Branching on symmetry in a 2-RDM bound: 5 electrons in 6 orbitals of the methyleneamidogen radical with its C–N bond stretched to 2.60 Å

The methyleneamidogen radical (CH₂N, SMILES C=[N]), with its C–N bond stretched from 1.21 to 2.60 Å. It lies in the yz plane. We keep 5 electrons in 6 localized ROHF/6-31G orbitals of the doublet, and freeze the other 10. Filled in the mean field: 1 = s(N), 2 = px(N). Half filled: 3 = py(N). Empty: 4 = pz(N), 5 = outer px(N), 6 = outer s(N). Outer orbitals lie beyond the valence shells.

H = Σ h_pq E_pq + ½ Σ (pq|rs)(E_pq E_rs − δ_qr E_ps), where E_pq = a_p†a_q + b_p†b_q, and a and b annihilate up and down electrons. Our bounds are for this finite model, defined by these rounded integrals, with h_pq = h_qp, (pq|rs) = (qp|rs) = (rs|pq) and all others zero. All energies are in millihartree.
h11 = −3354, h22 = −2831, h33 = −2877, h44 = −2847, h55 = −1620, h66 = −1479, h16 = 537, h25 = 647
(11|11) = 685, (11|22) = 653, (11|33) = 666, (11|44) = 665, (11|55) = 550, (11|66) = 543, (22|22) = 671, (22|33) = 616, (22|44) = 616, (22|55) = 565, (22|66) = 525, (33|33) = 698, (33|44) = 628, (33|55) = 527, (33|66) = 533, (44|44) = 701, (44|55) = 527, (44|66) = 530, (55|55) = 509, (55|66) = 466, (66|66) = 464
(12|12) = 134, (13|13) = 137, (14|14) = 134, (15|15) = 37, (16|16) = 90, (23|23) = 34, (24|24) = 34, (25|25) = 133, (26|26) = 38, (34|34) = 35, (35|35) = 15, (36|36) = 38, (45|45) = 15, (46|46) = 38, (56|56) = 81
(11|14) = 6, (11|16) = −151, (11|25) = −176, (11|46) = −5, (22|14) = −4, (22|16) = −138, (22|25) = −177, (22|46) = −3, (33|14) = −4, (33|16) = −145, (33|25) = −165, (33|46) = −3, (44|14) = −11, (44|16) = −150, (44|25) = −170, (44|46) = −3, (55|14) = −3, (55|16) = −106, (55|25) = −134, (55|46) = −2, (66|14) = 13, (66|16) = −91, (66|25) = −109, (66|46) = −3
(12|15) = −41, (12|24) = −4, (12|26) = −22, (12|45) = 3, (12|56) = 93, (13|34) = −4, (13|36) = −26, (14|16) = −2, (14|25) = 2, (14|46) = −33, (15|24) = 2, (15|26) = 36, (15|45) = −1, (15|56) = −19, (16|25) = 99, (16|46) = 8, (23|35) = −11, (24|26) = 1, (24|45) = −13, (24|56) = −1, (25|46) = 3, (26|56) = −3, (34|36) = 1, (45|56) = 2

We want a narrow window on the energy E of the lowest doublet. Does symmetry help more than further positivity conditions? The variational 2-RDM (two-electron reduced density matrix) lower bound, or bootstrap, is a semidefinite program. Its unknowns are the one- and two-body moments (expectation values), and it minimizes ⟨H⟩ under conditions that the true state meets. The moments that it finds, the minimizer, need not be those of any state. They can be taken real, and averaged over spin rotations and the changes of orbitals' signs that leave H unchanged. For an open shell, averaging over rotations makes the program smaller but the bound weaker. We start with the sum rules ⟨N⟩ = 5, ⟨E_pq N⟩ = 5⟨E_pq⟩ and ⟨S²⟩ = ¾, and with ⟨O†O⟩ ≥ 0 for every O that removes two electrons (the P condition), adds two (Q) or moves one (G). Our plan from the start is to branch on a symmetry. In the first step we compare that with some cheap conditions, and then we set a target for the gap. At each later step we try further conditions, going on to larger ones, up to a limit, if none gains much. We shortlist them by their results, and from that list keep the cheapest that meets the target, or else the cheapest that gains at least three quarters as much as the best.

For orbital 1, say, α1 = a1†a1, β1 = b1†b1, α1′ = 1 − α1, n1 = E11, m1 = 2 − n1, q1 = n1 − 1, S1 is its spin, and z1, s1 and d1 project on zero, single and double occupation. A configuration lists the number of electrons in each orbital. The upper bound comes from a trial state, here the lowest doublet eigenvector, at −9197.920. Its main configurations, with their weights rounded down, are 221000 94.6%, 201200 3.4%, 021200 0.85%, 201020 0.41%, 111011 0.40%, 021002 0.06%. Numbers are computed in floating point unless they are called proved. Proved bounds are rounded outwards. Unproved energies and gains can be off by 1 in their last digit, as we round them so that they add up. Working uses the printed numbers, an expectation value given without working uses the unrounded moments, and a 0 may be a small number rounded.

Step 1. P, Q and G give −9206.955, which leaves a gap of 9.035. We show a few of the moments, rounded, in units of 10⁻⁴. We mostly pick ones that differ a lot from the trial state's, or that a test below depends on.
moment | meaning | trial state | minimizer
q3 | excess electrons in py(N) | 0 | 483
s3 | py(N) singly occupied | 10000 | 9470
m2q3 | holes in px(N) times excess electrons in py(N) | 0 | 859
S3·S5 | spin correlation of py(N) and outer px(N) | −3 | −114
S3·S6 | spin correlation of py(N) and outer s(N) | −4 | −54
E41² | a pair from s(N) to pz(N) | −1811 | −2390
E61E52 | electrons from s(N) to outer s(N) and from px(N) to outer px(N) | −1111 | −1481
Against the trial state, the minimizer changes the terms of H that move no electrons by +12.92. Among the others, it saves most on moving two electrons from s(N) and px(N) to outer px(N) and outer s(N) (−8.45), then a pair from s(N) to pz(N) (−7.77), then an electron from s(N) to outer s(N) (−5.43).

To find the numbered tests, we scan thousands of simple inequalities at the minimizer, and pick a few that it breaks, favouring short ones with a large estimated gain. For contrast, we sometimes add one that it meets.

(1) An odd number of electrons in py(N) leaves a net spin. With Y = q3 and T = S3 + 2 S5 + 2 S6, Y + 2Tz is odd, so its square is at least 1, and averaging over rotations gives 3Y² + 4T² ≥ 3.
⟨Y²⟩ = ⟨1 − s3⟩ = 10000 − 9470 = 530
⟨T²⟩ = ⟨¾ s3 + 3 s5 + 3 s6 + 4 S3·S5 + 4 S3·S6 + 8 S5·S6⟩ = ¾(9470) + 3(69) + 3(52) + 4(−114) + 4(−54) + 8(−41) = 6465.5
⟨3Y² + 4T² − 3⟩ = 3(530) + 4(6465.5) − 30000 = −2548, which is impossible. The trial state gives 407.

Erdahl's T1 condition is ⟨O†O + OO†⟩ ≥ 0 for any sum O of products of three annihilators. The three-body terms cancel. T2 is like T1, but for products of a creator followed by two annihilators. T2′ extends T2 by letting each of its two squares add its own single annihilators, on any of the same orbitals, to O. Three sets in braces give the orbitals for each of O's three factors. Doublet or quartet limits O to that spin. We can ask that a few orbitals have a positive reduced density matrix, with only the electron numbers and spins that the other orbitals can complete. Its higher moments are new unknowns, shared with any other condition on those orbitals.
A condition's cost is its number of Lagrange multipliers: one for an equation or inequality, and r(r + 1)/2 for each spin block with r rows, which makes 2034 for P, Q and G. Its least eigenvalue is that of its matrix at the current minimizer, in the moments' units, with a row for each distinct product of operators. Its gain is the rise in the bound when we add it and solve again. A density matrix has a row for each allowed state. Higher moments are chosen to make the least eigenvalue as large as possible, even where kept conditions share them.
To search for good orbitals for a type of condition, we estimate the gains of many choices, solve with up to three of the most promising, and list the best. Other candidates may just take the orbitals of a numbered test. In all we solve with 9 conditions, and list 6.
condition | cost | least eigenvalue | gain
(1) alone | 1 | – | 0.556
T2 on {1,5}†{1}{2,6} | 46 | −29 | 1.010
density matrix of {3,5,6} | 104 | −3.6 | 0.676
density matrix of {1,3,6} | 104 | −9.6 | 3.086
T2′ on {1,6}†{3}{1,6} | 115 | −120 | 2.439
quartet T1 | 210 | −36 | 0.407

Now consider symmetry. Every term of H changes the number of electrons in {3}, {2,5} or {1,4,6} by an even amount, so an eigenstate can be taken to have a definite parity there, which is that of the number of singly occupied orbitals.
{3} is odd in the trial state, which requires −1 + s3 = 0. The minimizer has ⟨−1 + s3⟩ = −10000 + 9470 = −530, which shows that it mixes in the other parity.
{2,5} is even in the trial state, which requires −s2 + s5 = 0. The minimizer has ⟨−s2 + s5⟩ = −218 + 69 = −149, which shows that it mixes in the other parity.
{1,4,6} is even in the trial state, which requires four inequalities. The minimizer does worst on s1 − s4 + s6 ≥ 0, with ⟨s1 − s4 + s6⟩ = 6 − 101 + 52 = −43, which shows that it mixes in the other parity.

We can add the density matrix of such a set with both parities, or branch: solve once with only its even states and once with only its odd ones, and take the lower of the two bounds.
orbitals | both parities | even | odd | gain
{3} | −9206.955 | −9192.263 | −9206.002 | 0.953
{2,5} | −9206.955 | −9206.813 | −9189.189 | 0.142
{1,4,6} | −9205.149 | −9204.950 | −9181.188 | 2.005
As planned, we branch. Going by the table, we pick {1,4,6}, which gains less than the best of the conditions above, even though we put a low cap on their cost. The density matrix with both parities already gives 1.806 of that gain. Adding all of T1 instead would gain 3.593 at a cost of 2695. The odd branch is already above the trial state, so only the even one needs more work, and its gap is 7.030. We set a target of 0.7. From now on, a density matrix keeps only the states that can occur in that branch.

Step 2.
moment | meaning | trial state | minimizer
s3 | py(N) singly occupied | 10000 | 9661
S2·S3 | spin correlation of px(N) and py(N) | −2 | 145
S3·S4 | spin correlation of py(N) and pz(N) | −1 | 112
S3·S5 | spin correlation of py(N) and outer px(N) | −3 | −119
E61 | an electron from s(N) to outer s(N) | 36 | 79

The negative eigenvalues of the whole T1 matrix, over spin orbitals, add up to −753 in those units, with most weight on products of the orbitals 234 (41%), 235 (10%), 136 (7%) and 124 (6%). Those of T2 add up to −3750, led by 2†23 (13%), 4†34 (8%), 5†35 (6%) and 1†13 (5%).

(2) Let T = S2 + S4, the spin of px(N) and pz(N), and R = S − T. They must couple to spin ½, so T·S = ½(S² + T² − R²) is 0 if T² = 0, and otherwise has these ranges: T² = ¾, −¼ to ¾; T² = 2, −½ to 1. So T² − T·S ≥ 0.
⟨T·R⟩ = ⟨S1·S2 + S2·S3 + S2·S5 + S2·S6 + S1·S4 + S3·S4 + S4·S5 + S4·S6⟩ = −10 + 145 + (−16) + 12 + 0 + 112 + (−7) + (−1) = 235
With T·S = T² + T·R, ⟨T² − T·S⟩ = ⟨−T·R⟩ = −235, which is impossible. The trial state gives 33.

(3) W = 2 S3·S5 + S5·S6 vanishes unless outer px(N) has an unpaired electron. If only orbital 3 has one too, W ≥ −3/2, and if only 6 has, W ≥ −¾. If both have, W is ¾ in the quartet and −¾ ± ½√3 in the doublets. So, rounding down, W ≥ −(13/8) s5.
⟨(13/8) s5 + 2 S3·S5 + S5·S6⟩ = (13/8)(54) + 2(−119) + (−25) ≈ −175, which is impossible. The trial state gives 50.

A triangle inequality says that the probabilities of an occupation pattern on three spin orbitals and of its opposite have a nonnegative sum.
We solve with 13 conditions, and list 10.
condition | cost | least eigenvalue | gain
(2) alone | 1 | – | 0.537
doublet T1 on {3}{4}{2,5} | 10 | −155 | 0.321
(2) for every choice of orbitals | 15 | – | 0.818
density matrix of {1,3,6} | 99 | −7.7 | 2.447
density matrix of {3,5,6} | 101 | −3.7 | 0.912
(3) for every choice of orbitals | 120 | – | 0.695
doublet T2 on {1,4,6}†{3}{1,4,6} | 171 | −147 | 1.917
density matrices of {1,3,6} and {3,5,6} | 200 | −7.7 | 2.895
T2′ on {1,6}†{3}{1,4,6} | 231 | −91 | 2.481
all triangle inequalities | 440 | −83 | 0.458
We keep the density matrix of {1,3,6}, and the gap falls to 4.583.

Step 3.
moment | meaning | trial state | minimizer
d5 | outer px(N) doubly occupied | 45 | 53
s3 | py(N) singly occupied | 10000 | 9643
S2·S3 | spin correlation of px(N) and py(N) | −2 | 135
S3·S5 | spin correlation of py(N) and outer px(N) | −3 | −114
E51E62 | electrons from s(N) to outer px(N) and from px(N) to outer s(N) | 65 | −201

The negative eigenvalues of T1 add up to −1003, led by 234 (35%), 124 (20%), 235 (7%) and 136 (4%). Those of T2 add up to −3808, led by 2†23 (11%), 4†34 (10%), 5†35 (6%) and 3†24 (3%).

(4) The spin of outer px(N) can't pair fully with py(N), pz(N) and outer s(N) at once. They have spin j ≤ 3/2, and its product with a spin ½ is at least −(j + 1)/2. So S5·(S3 + S4 + S6) ≥ −(5/4) s5.
⟨(5/4) s5 + S3·S5 + S4·S5 + S5·S6⟩ = (5/4)(61) + (−114) + (−1) + (−38) ≈ −77, which is impossible. The trial state gives 36. Mixing in 77/113 ≈ 68% of the trial state would repair it, so alone it can close at most that much of the gap.

(5) An odd number of electrons in py(N) and outer s(N) leaves a net spin. With Y = q3 + n6 and T = 2 S1 + S3 + 2 S5 + S6, Y + 2Tz is odd, so 3Y² + 4T² ≥ 3.
⟨Y²⟩ = ⟨1 + n6 − s3 + 2 d6 + 2 q3n6⟩ = 10000 + 91 − 9643 + 2(20) + 2(−60) = 368
⟨T²⟩ = ⟨3 s1 + ¾ s3 + 3 s5 + ¾ s6 + 4 S1·S3 + 8 S1·S5 + 4 S1·S6 + 4 S3·S5 + 2 S3·S6 + 4 S5·S6⟩ = 3(43) + ¾(9643) + 3(61) + ¾(51) + 4(−5) + 8(14) + 4(−17) + 4(−114) + 2(−10) + 4(−38) = 6978.5
⟨3Y² + 4T² − 3⟩ = 3(368) + 4(6978.5) − 30000 = −982, which is impossible. The trial state gives 1112. So alone it can close at most 982/2094 ≈ 47% of the gap.

Braces limit O to some orbitals.
We solve with 23 conditions, and list 12.
condition | cost | least eigenvalue | gain
(5) alone | 1 | – | 0.184
(4) alone | 1 | – | 0.230
doublet T1 on {3}{1,4}{2,5} | 36 | −178 | 0.314
doublet T2 on {2,6}†{2}{3,5} | 36 | −155 | 0.167
T1 on {3}{1,4}{2,5} | 46 | −178 | 0.314
T2′ on {3,5} | 81 | −45 | 0.210
T1 on {2,3,4,5} | 220 | −153 | 0.264
T2′ on {5,6}†{3,5}{3,6} | 231 | −54 | 0.430
density matrix of {2,3,5,6} | 232 | −25 | 1.965
quartet T2 on {5,6}†{1,3,4,5,6}{2,3,4,5,6} | 465 | −57 | 0.680
T1 on {1,2,3,4,5} | 875 | −178 | 0.519
T2 on {1,5,6}†{2,5}{1,3,5,6} | 1266 | −49 | 1.446
We keep the density matrix of {2,3,5,6}, and the gap falls to 2.618.

Step 4.
moment | meaning | trial state | minimizer
q3 | excess electrons in py(N) | 0 | 135
s3 | py(N) singly occupied | 10000 | 9844
m2n4 | holes in px(N) times electrons in pz(N) | 1373 | 1518
S1·S2 | spin correlation of s(N) and px(N) | −19 | 0
E51E62 | electrons from s(N) to outer px(N) and from px(N) to outer s(N) | 65 | −93
Against the trial state, the minimizer changes the terms of H that move no electrons by +4.45. Among the others, it saves most on moving two electrons from s(N) and px(N) to outer px(N) and outer s(N) (−2.11), then an electron from s(N) to outer s(N) (−1.38), then a pair from s(N) to pz(N) (−1.27).

The negative eigenvalues of T1 add up to −175, led by 124 (39%), 224 (16%), 116 (9%) and 126 (7%). Those of T2 add up to −959, led by 4†34 (11%), 4†16 (6%), 4†15 (6%) and 1†12 (5%).

(6) This tests the amplitude for moving two electrons from s(N) and outer px(N) to px(N) and outer s(N) with the T2′ operators u = a1E12, v = E51a6, w = E65a1 and x = m1a2, writing (u,v) for ⟨u†v + vu†⟩.
(u,u) = ⟨m1 − z1 − 2 S1·S2⟩ = 272 − 113 − 2(0) = 159
(v,v) = ⟨n6 + ½ m1n5 − ½ m1n6 − ½ n5n6 − 2 S1·S5⟩ = 80 + ½(83) − ½(107) − ½(53) − 2(12) = 17.5
(w,w) = ⟨n5 − ½ m1n5 + ½ m1n6 − ½ n5n6 − 2 S5·S6⟩ = 152 − ½(83) + ½(107) − ½(53) − 2(−29) = 195.5
(x,x) = ⟨m1 + 2 z1⟩ = 272 + 2(113) = 498
(u,v) = ⟨−½ E12E65⟩ = −½(−49) = 24.5
(u,w) = ⟨E21E65⟩ = −123
(u,x) = ⟨½ m1 + z1⟩ = ½(272) + 113 = 249
(v,w) = ⟨−½ E65²⟩ = −½(29) = −14.5
(v,x) = ⟨½ E62E15⟩ = ½(0) = 0
(w,x) = ⟨½ E21E65⟩ = ½(−123) = −61.5
For O = 2u − v + w − x, (O,O) = 4(159) + 17.5 + 195.5 + 498 − 4(24.5) + 4(−123) − 4(249) − 2(−14.5) + 2(0) − 2(−61.5) = −87, which is impossible. The trial state gives 127. So alone it can close at most 87/214 ≈ 41% of the gap.

(7) Let T = S4 + S5 + S6, the spin of pz(N), outer px(N) and outer s(N), and X = s5 − s4 − s6. If just 5 is singly occupied, X = 1 and a spin is left over, so T² ≥ ¾. Otherwise X ≤ 0. So T² ≥ ¾X.
⟨T² − ¾X⟩ = ⟨(3/2) s4 + (3/2) s6 + 2 S4·S5 + 2 S4·S6 + 2 S5·S6⟩ = (3/2)(5) + (3/2)(49) + 2(−5) + 2(−3) + 2(−29) = 7, so it holds. The trial state gives 34.

(8) This tests the amplitude for moving two electrons from s(N) and px(N) to outer px(N) and outer s(N) with the T1 operators u = a1b2a4, v = b1a2a4, w = a4a5b6 and x = a4b5a6.
(u,u) = ⟨α1β2α4 + α1′β2′α4′⟩ = ⟨½ n4 + ¼ m1m2 − ¼ m1n4 − ¼ m2n4 − ⅓ S1·S2 + ⅓ S1·S4 − ⅓ S2·S4⟩ = 10
(v,v) = ⟨β1α2α4 + β1′α2′α4′⟩ = ⟨½ n4 + ¼ m1m2 − ¼ m1n4 − ¼ m2n4 − ⅓ S1·S2 − ⅓ S1·S4 + ⅓ S2·S4⟩ = 13
(w,w) = ⟨α4α5β6 + α4′α5′β6′⟩ = ⟨1 − ½ n4 − ½ n5 − ½ n6 + ¼ n4n5 + ¼ n4n6 + ¼ n5n6 + ⅓ S4·S5 − ⅓ S4·S6 − ⅓ S5·S6⟩ = 9469
(x,x) = ⟨α4β5α6 + α4′β5′α6′⟩ = ⟨1 − ½ n4 − ½ n5 − ½ n6 + ¼ n4n5 + ¼ n4n6 + ¼ n5n6 − ⅓ S4·S5 + ⅓ S4·S6 − ⅓ S5·S6⟩ = 9470
(u,v) = ⟨−a1†b2†b1a2⟩ = ⟨⅔ S1·S2⟩ = 0
(u,w) = ⟨a5†b6†b2a1⟩ = ⟨⅓ E51E62 + ⅙ E61E52⟩ = −224
(u,x) = ⟨−a6†b5†b2a1⟩ = ⟨−⅙ E51E62 − ⅓ E61E52⟩ = 402
(v,w) = ⟨−a5†b6†b1a2⟩ = ⟨−⅙ E51E62 − ⅓ E61E52⟩ = 402
(v,x) = ⟨a6†b5†b1a2⟩ = ⟨⅓ E51E62 + ⅙ E61E52⟩ = −224
(w,x) = ⟨−a5†b6†b5a6⟩ = ⟨⅔ S5·S6⟩ = −19
For O = 16u − 14v + w − x, (O,O) = 256(10) + 196(13) + 9469 + 9470 − 448(0) + 32(−224) − 32(402) − 28(402) + 28(−224) − 2(−19) = −13475, which is impossible. The trial state gives 822.

We solve with 16 conditions, and list 11.
condition | cost | least eigenvalue | gain
(6) alone | 1 | – | 0.084
(6) with any coefficients | 10 | −15 | 0.132
(8) with any coefficients | 10 | −30 | 0.094
T1 on {2,6}{1,2,4}{1,2,4,5} | 396 | −33 | 0.291
density matrices of {1,2,5}, {1,3,4}, {3,4,6} and {4,5,6} | 398 | −2.4 | 0.465
all triangle inequalities | 440 | −0.93 | 0.005
doublet T1 on {2,4,6}{1,2,4,5}{1,2,4,5} | 595 | −35 | 0.443
T2′ on {1,5,6}†{1,2,5}{1,5,6} | 1446 | −32 | 0.641
T2 on {1,2,4,5,6}†{1,5}{1,2,5,6} | 2155 | −32 | 0.583
all of T1 | 2695 | −37 | 0.955
T2′ on {1,2,4,5,6}†{1,2,6}{1,5,6} | 3705 | −35 | 0.706
We keep all of T1, and the gap falls to 1.663.

Step 5. The unit is now 10⁻⁵.
moment | meaning | trial state | minimizer
q3 | excess electrons in py(N) | 0 | 805
s3 | py(N) singly occupied | 100000 | 98692
z1 | s(N) empty | 958 | 1064
S1·S5 | spin correlation of s(N) and outer px(N) | 101 | 121
E51E62 | electrons from s(N) to outer px(N) and from px(N) to outer s(N) | 646 | −590

The negative eigenvalues of T2 add up to −4980, led by 4†34 (24%), 6†36 (8%), 1†13 (7%) and 4†14 (5%).

(9) The spin of outer px(N) can couple to s(N) only while that holds one electron, and S1·S5 is −¾ in a singlet and ¼ in a triplet. So S1·S5 ≤ ¼ s1.
⟨¼ s1 − S1·S5⟩ = ¼(412) − 121 = −18, which is impossible. The trial state gives 16.8. So alone it can close at most 18/34.8 ≈ 52% of the gap.

We solve with 6 conditions, and list 5.
condition | cost | least eigenvalue | gain
(9) alone | 1 | – | 0.022
density matrix of {1,5} | 15 | −9.2 | 0.022
all triangle inequalities | 440 | −69 | 0.020
density matrices of {1,2,5,6} and {1,3,4,6} | 907 | −33 | 1.305
T2′ on {1,3,4,5}†{3,6}{1,4,5,6} | 2891 | −498 | 0.200
We keep the density matrices of {1,2,5,6} and {1,3,4,6}, and the gap falls to 0.358.

That meets the target. Without branching, the same additions and the density matrix of {1,4,6} with both parities would leave 0.542. For comparison, the even branch would leave 4.810 with all of T1 at a cost of 2695, or 0.258 with all of T2′ at a cost of 30201.

For the member of the multiplet with Sz = S, which S₊ annihilates, instead of the average over rotations, P, Q and G alone would cost 5772 and leave an energy gap of 3.674.

For the conditions that we kept, the Lagrange multipliers write H as a constant plus terms with nonnegative expectation values (a sum-of-squares certificate, too long to print). Rounding them and the trial state, checking in exact arithmetic and rounding the result outwards proves that the odd branch is at least −9181.189, and that −9198.279 ≤ E ≤ −9197.920.
Evaluating the certificate in the trial state shows where the remaining gap is, rounded so as to add up: 0.035 in P, 0.051 in G, 0.001 in the density matrix of {1,4,6}, 0.038 in the density matrix of {2,3,5,6}, 0.038 in all of T1 and 0.195 in the density matrices of {1,2,5,6} and {1,3,4,6}. The other conditions have under 0.001 each.